Three electrons in a tilted box with a barrier, in one dimension

Three electrons (ħ = m = 1) move in the continuum between hard walls at x = ±3, in the potential v(x) = 0.2x + χ[−0.5, 0.5], where χ is 1 on its interval and 0 elsewhere. They have the softened Coulomb repulsion w(r) = 0.5/√(r² + 0.0625). E is the lowest doublet, and E′ the lowest quartet.

Bounds, including those on w, one-electron levels and Onsager's cost, are rounded outwards (lower ones down, upper ones up). Gaps come from the printed numbers.

The lowest one-electron levels are:
orbital | free wavenumber | energy to first order in v | certified at least
1 | (1/6)π | 0.137 + 0.326 | 0.177
2 | (1/3)π | 0.548 + 0.029 | 0.728
3 | (1/2)π | 1.234 + 0.273 | 1.493
4 | (2/3)π | 2.193 + 0.098 | 2.328
5 | (5/6)π | 3.427 + 0.198 | 3.655
Dropping w gives E ≥ 2 × 0.177 + 0.728 = 1.082, and w ≥ w(6) ≥ 0.083 for each of three pairs raises that to 1.331.

Onsager: w is positive definite, so the three electrons with countercharges 0.6, 0.7 and 0.7 at −2, −1 and 1.5 have energy ≥ 0, self-terms included. In place of their repulsion, v gains 0.6w(|x + 2|) + 0.7w(|x + 1|) + 0.7w(|x − 1.5|), at a cost of ½(3 + 0.6² + 0.7² + 0.7²)w(0) + 0.42w(1) + 0.49w(2.5) + 0.42w(3.5) ≤ 4.702. The new levels give E ≥ 2 × 1.470 + 1.771 − 4.702 = 0.009, worse than dropping w.

A preliminary trial state gives E ≤ 2.39. Bazley's inequality w ≥ P[P(w + c)⁻¹P]⁻¹P − c holds for any projection P and shift c > 0. If P keeps the orbital products with energy under the cutoff 2.39 + 3c, all others stay at or above 2.39, and a finite matrix gives the bound. Projected singly, the pairs in the orbitals (1,1,2), even or odd under exchange, would trade means for harmonic means:
pair | number | ⟨w⟩ | 1/⟨1/(w + 0.15)⟩ − 0.15
(1,1) even | 1 | 0.885 | 0.633
(1,2) odd | 1.5 | 0.296 − 0.074 ≈ 0.222 | 0.200
(1,2) even | 0.5 | 0.296 + 0.074 ≈ 0.370 | 0.244
First order is about 1.082 + 0.885 + 1.5 × 0.222 + 0.5 × 0.370 ≈ 2.485. The cutoff 2.84 keeps six doublets and gives 2.219. The best trial state's main configurations in the first eight orbitals have these uncertified weights.
orbitals | energy | in that matrix's lowest state | in the best trial state
(1,1,2) | 2 × 0.177 + 0.728 = 1.082 | 0.9761 | 0.9464
(1,1,3) | 2 × 0.177 + 1.493 = 1.847 | 0.0218 | 0.0285
(2,3,3) | 0.728 + 2 × 1.493 = 3.714 | left out | 0.0078
(1,1,4) | 2 × 0.177 + 2.328 = 2.682 | 0.0013 | 0.0026
(2,2,3) | 2 × 0.728 + 1.493 = 2.949 | left out | 0.0024
(1,2,4) | 0.177 + 0.728 + 2.328 = 3.233 | left out | 0.0023
(1,2,5) | 0.177 + 0.728 + 3.655 = 4.560 | left out | 0.0022
all others | – | 0.0008 | 0.0078

Rayleigh–Ritz gives upper bounds, and gaps are relative to w's effect, 1.30.
c | cutoff | states | lower | upper | gap | time
0.15 | 2.84 | 6 | 2.21 | 2.45 | 18% | 30 ms
0.7 | 4.49 | 15 | 2.317 | 2.416 | 7.6% | 30 ms
2 | 8.39 | 55 | 2.369 | 2.391 | 1.7% | 40 ms
5 | 17.39 | 191 | 2.3824 | 2.3865 | 0.32% | 50 ms
10 | 32.39 | 528 | 2.38492 | 2.38574 | 0.063% | 0.15 s
20 | 62.39 | 1500 | 2.38544 | 2.38558 | 0.011% | 1.3 s
So 2.38544 ≤ E ≤ 2.38558. The trial state has ⟨Σw⟩ ≈ 1.21 and largest natural occupations 1.970, 1.000, 0.026, 0.003.

The same method encloses the other state.
state | bound without w | main orbitals and weight | lower | upper | minus E
lowest quartet | 2.398 | (1,2,3), 99% | 3.254039 | 3.254069 | [0.868459, 0.868629]

Other repulsions give:
w | E | E′ − E
0.05/√(r² + 0.0625) | [1.22345, 1.22350] | [1.26409, 1.26417]
0.125/√(r² + 0.0625) | [1.42782, 1.42794] | [1.18962, 1.18978]
0.25/√(r² + 0.0625) | [1.75829, 1.75860] | [1.07352, 1.07387]
0.75/√(r² + 0.0625) | [2.9697, 2.9711] | [0.69598, 0.69744]